Weighted cluster bounds for the ionic t–V model on the square lattice at n = 3/8

Spinless fermions move on an infinite two-dimensional lattice with sites A and B in each cell. Each cell's bonds, with the far end's cell offset in brackets, are A–B, B–A(1,0), B–A(0,1), B–A(1,1). Each site has four bonds.

  H = Σ_bonds [−t T_ij + V n_i n_j] + Σ_sites ε n_i,

with T_ij = c†_i c_j + h.c. and n_i = c†_i c_i. Here t = 1 and V = 1; ε = −1 on A; ε = 1 on B. There are n = 3/8 fermions per site, or 3/4 per cell, and e is the ground-state energy per site. How well do clusters of 2 to 14 sites bound e from below?

Bounds are rounded outwards (lower ones down, upper ones up), and levels are rounded down unless marked “about”; a tiny safety margin can shift even round values. Unless stated otherwise, gaps and percentages come from the printed numbers.

Single bonds. Sharing each site's terms equally among its bonds writes H as a sum of two-site operators h.
  4 per cell (1 = A, 2 = B): h = −T_12 + n_1 n_2 − 0.25 n_1 + 0.25 n_2. With N = 0 to 2 fermions the lowest levels are 0, −0.25√17 ≥ −1.0308 and 1.
A bond holds N = 3/4 on average, and the cheapest mixture has N = 0 and 1, with weights 1/4 and 3/4, so e ≥ 2 × [1/4 × (0) + 3/4 × (−1.0308)] = −1.5462.

Upper bounds come from trial states. Uncorrelated sites, filled at random so as to minimize just the on-site terms, have energy −0.375. A Hartree–Fock state with about equal densities on equivalent sites gives e ≤ −0.7507. Separate strips holding 7/8 of the bonds, in matrix-product states of bond dimension 50, give e ≤ −0.7125. A gap is the distance from a lower bound to −0.7507, relative to the energy −0.375 + 0.7507 = 0.3757 gained over the uncorrelated sites.

Anderson's clusters. Averaging a ground state over the lattice's symmetries keeps its energy and gives equivalent terms equal means. So if a cluster operator h has the same total coefficient, for each type of term, as one cell of H − μ Σ n_i, then 2e − 0.75μ = ⟨h⟩, which is at least the lowest level λ of h over all sectors of particle number. Each bound has its own best μ, and a cluster's means refer to a mixture of the lowest states of h with the right density. The table gives the lower bound on e when each total is shared equally, and when the shares are optimized. Sites are named by position, so B10 is site B of cell (1,0).
row | sites | shape | bonds | largest sector | equal weights | optimized | gap | seconds
(a) | A00 B00 A01 | path | 2 | 3 | −1.3310 | −1.3310 | 154% | <0.1
(b) | B00 A01 B01 A11 | 4-ring | 4 | 6 | −1.0745 | −1.0745 | 86% | <0.1
(c) | A00 B00 A01 A10 | star | 3 | 6 | −1.0328 | −1.0328 | 75% | <0.1
(d) | A00 B00 A01 B01 A11 | 4-ring, one dangling site | 5 | 10 | −1.0500 | −0.9480 | 53% | <0.1
(e) | A00 B00 A01 A10 A11 | star | 4 | 10 | −0.8751 | −0.8751 | 33% | <0.1
(f) | B00 A01 B01 A10 B10 A11 | two 4-rings | 7 | 20 | −1.0035 | −0.9233 | 46% | 0.1
(g) | A00 B00 A01 B01 A10 A11 | 4-ring, two dangling sites | 6 | 20 | −0.9572 | −0.8572 | 28% | 0.1
(h) | A00 B00 A01 B01 A10 B10 A11 | two 4-rings, one dangling site | 8 | 35 | −0.9630 | −0.8443 | 25% | 0.2
(i) | B00 A01 B01 A02 B02 A11 B11 A12 | three 4-rings | 10 | 70 | −0.9823 | −0.8416 | 24% | 0.3
(j) | A00 B00 A01 B01 A10 B10 A11 B11 | two 4-rings, two dangling sites | 9 | 70 | −0.9801 | −0.8438 | 25% | 0.3
(k) | B00 A01 B01 A10 B10 A11 B11 A12 A21 | four 4-rings | 12 | 126 | −0.9159 | −0.8900 | 37% | 0.2
(l) | A00 B00 A01 B01 A10 B10 A11 B11 A12 | three 4-rings, one dangling site | 11 | 126 | −0.9436 | −0.8390 | 24% | 0.8
(m) | A00 B00 A01 B01 A10 B10 A11 B11 A12 A21 | four 4-rings, one dangling site | 13 | 252 | −0.9002 | −0.8334 | 22% | 0.9
(n) | A00 B00 A01 B01 A02 A10 B10 A11 B11 A12 | three 4-rings, two dangling sites | 12 | 252 | −0.9242 | −0.8239 | 19% | 0.6
(o) | B01 A02 B02 B10 A11 B11 A12 B12 A13 A21 B21 A22 | six 4-rings | 17 | 924 | −0.8991 | −0.8217 | 19% | 2
(p) | A00 B00 A01 B01 A02 A10 B10 A11 B11 A12 A20 A21 | four 4-rings, three dangling sites | 15 | 924 | −0.8557 | −0.8113 | 16% | 2
(q) | B00 A01 B01 A02 B02 A10 B10 A11 B11 A12 B12 A13 A21 A22 | seven 4-rings | 20 | 3432 | −0.8692 | −0.8112 | 16% | 4
(r) | A00 B00 A01 B01 A02 B02 A10 B10 A11 B11 A12 B12 A21 A22 | six 4-rings, one dangling site | 19 | 3432 | −0.8828 | −0.8040 | 14% | 23
With equal weights (d), (f), (g), (h), (i), (j), (k), (l), (m), (n), (o), (q) and (r) each lose to some smaller cluster. Optimized, (h) with 7 sites beats every equal-weight row. At equal size, optimized (c) beats (b), (e) beats (d), (g) beats (f), (l) beats (k), (n) beats (m), (p) beats (o) and (r) beats (q) despite having fewer bonds.

Number the sites as listed, from 1. Row (d) has bonds 12 23 25 34 45. Its optimized weights, at μ = −0.43, round to
  h = −0.88 T_12 − 2.2(T_23 + T_25)/2 − 0.92(T_34 + T_45)/2 + 1.24 n_1 n_2 + 2.23(n_2 n_3 + n_2 n_5)/2 + 0.53(n_3 n_4 + n_4 n_5)/2 − 0.04 n_1 − 0.53(n_3 + n_5)/2 + 1.19 n_2 + 0.24 n_4.
With 0, 1, 2, … fermions the lowest levels are about 0.00, −1.571, −1.575, −1.575, −0.56, 4.86. The proved minimum gives e ≥ [−1.5749 − 0.43 × 0.75]/2 = −0.9487. A separate certificate, not shown, has less rounded coefficients, and its own minimum over all particle numbers gives −0.9480.

Row (f) has bonds 12 14 16 23 36 45 56. Its optimized weights, at μ = −0.65, round to
  h = −1.78(T_12 + T_14)/2 − 0.95 T_16 − 0.57(T_23 + T_45)/2 − 0.7(T_36 + T_56)/2 + 2.23(n_1 n_2 + n_1 n_4)/2 + 1.12 n_1 n_6 + 0.11(n_2 n_3 + n_4 n_5)/2 + 0.54(n_3 n_6 + n_5 n_6)/2 − 0.06(n_2 + n_4)/2 − 0.29 n_6 + 1.05 n_1 + 0.6(n_3 + n_5)/2.
The levels are about 0.00, −1.358, −1.360, −1.360, −0.65, 0.24, 5.30. The proved minimum gives e ≥ [−1.3604 − 0.65 × 0.75]/2 ≥ −0.9240. A separate certificate with less rounded coefficients gives −0.9233.

Row (g) has bonds 12 23 25 26 34 46. Its optimized weights, at μ = −0.23, round to
  h = −1.76(T_12 + T_25)/2 − 1.98(T_23 + T_26)/2 − 0.26(T_34 + T_46)/2 + 1.93(n_1 n_2 + n_2 n_5)/2 + 1.92(n_2 n_3 + n_2 n_6)/2 + 0.15(n_3 n_4 + n_4 n_6)/2 − 0.3(n_1 + n_5)/2 − 0.47(n_3 + n_6)/2 + 1.1 n_2 + 0.13 n_4.
The levels are about 0.00, −1.540, −1.541, −1.543, −1.543, −1.21, 4.46. The proved minimum gives e ≥ [−1.5432 − 0.23 × 0.75]/2 ≥ −0.8579. A separate certificate with less rounded coefficients gives −0.8572.

Row (i) has bonds 12 16 23 34 36 38 45 58 67 78. In its certificate, at μ = −0.32, h is the sum over rows of the coefficient times the average of the operators.
operators | equal share | mean at equal shares (uncertified) | optimized coefficient, rounded
T_ij, total −4:
  T_12, T_45 | 1/5 | 0.62 | −0.16
  T_16, T_58 | 1/5 | 0.42 | −0.16
  T_23, T_34 | 1/5 | 0.37 | −1.66
  T_36, T_38 | 1/5 | 0.24 | −1.83
  T_67, T_78 | 1/5 | 0.56 | −0.19
n_i n_j, total 4:
  n_1 n_2, n_4 n_5 | 1/5 | 0.02 | 0.04
  n_1 n_6, n_5 n_8 | 1/5 | 0.04 | 0.08
  n_2 n_3, n_3 n_4 | 1/5 | 0.05 | 1.93
  n_3 n_6, n_3 n_8 | 1/5 | 0.05 | 1.84
  n_6 n_7, n_7 n_8 | 1/5 | 0.03 | 0.11
n_i on A, total −0.68:
  n_2, n_4 | 1/2 | 0.62 | −0.34
  n_6, n_8 | 1/2 | 0.48 | −0.34
n_i on B, total 1.32:
  n_1, n_5 | 1/2 | 0.21 | 0.12
  n_3 | 1/4 | 0.14 | 1.09
  n_7 | 1/4 | 0.25 | 0.11
The levels are about 0.00, −1.407, −1.442, −1.443, −1.444, −1.32, −1.13, −0.87, 4.64. The proved minimum gives e ≥ [−1.4439 − 0.32 × 0.75]/2 ≥ −0.8420. A separate certificate with less rounded coefficients gives −0.8416. Equal weights let ⟨T_12⟩ exceed ⟨T_36⟩ by 0.38, and the optimum brings both to about 0.40.

Reweighting (i) gains 0.1407, or 61% of its gap at equal weights. By the unrounded bounds of separate runs, reweighting only T_ij gives 39% of that gain, only n_i gives 7% and only n_i n_j gives 4%. Reweighting all but T_ij gives 39%, all but n_i gives 91% and all but n_i n_j gives 80%.

The gap 0.0909 of (i) splits among the terms of H by the difference of their uncertified means:
term | coefficient per site | mean in the bound | in the best trial state | part of the gap
T_ij | −2 | 0.3979 | 0.3059 | 0.184
n_i n_j | 2 | 0.0588 | 0.0551 | −0.007
n_i on A | −0.5 | 0.5384 | 0.6243 | −0.043
n_i on B | 0.5 | 0.2116 | 0.1257 | −0.043

Result: −0.8040 ≤ e ≤ −0.7507, a gap of 14%. The lower bound comes from row (r), by a separate certificate that is not shown.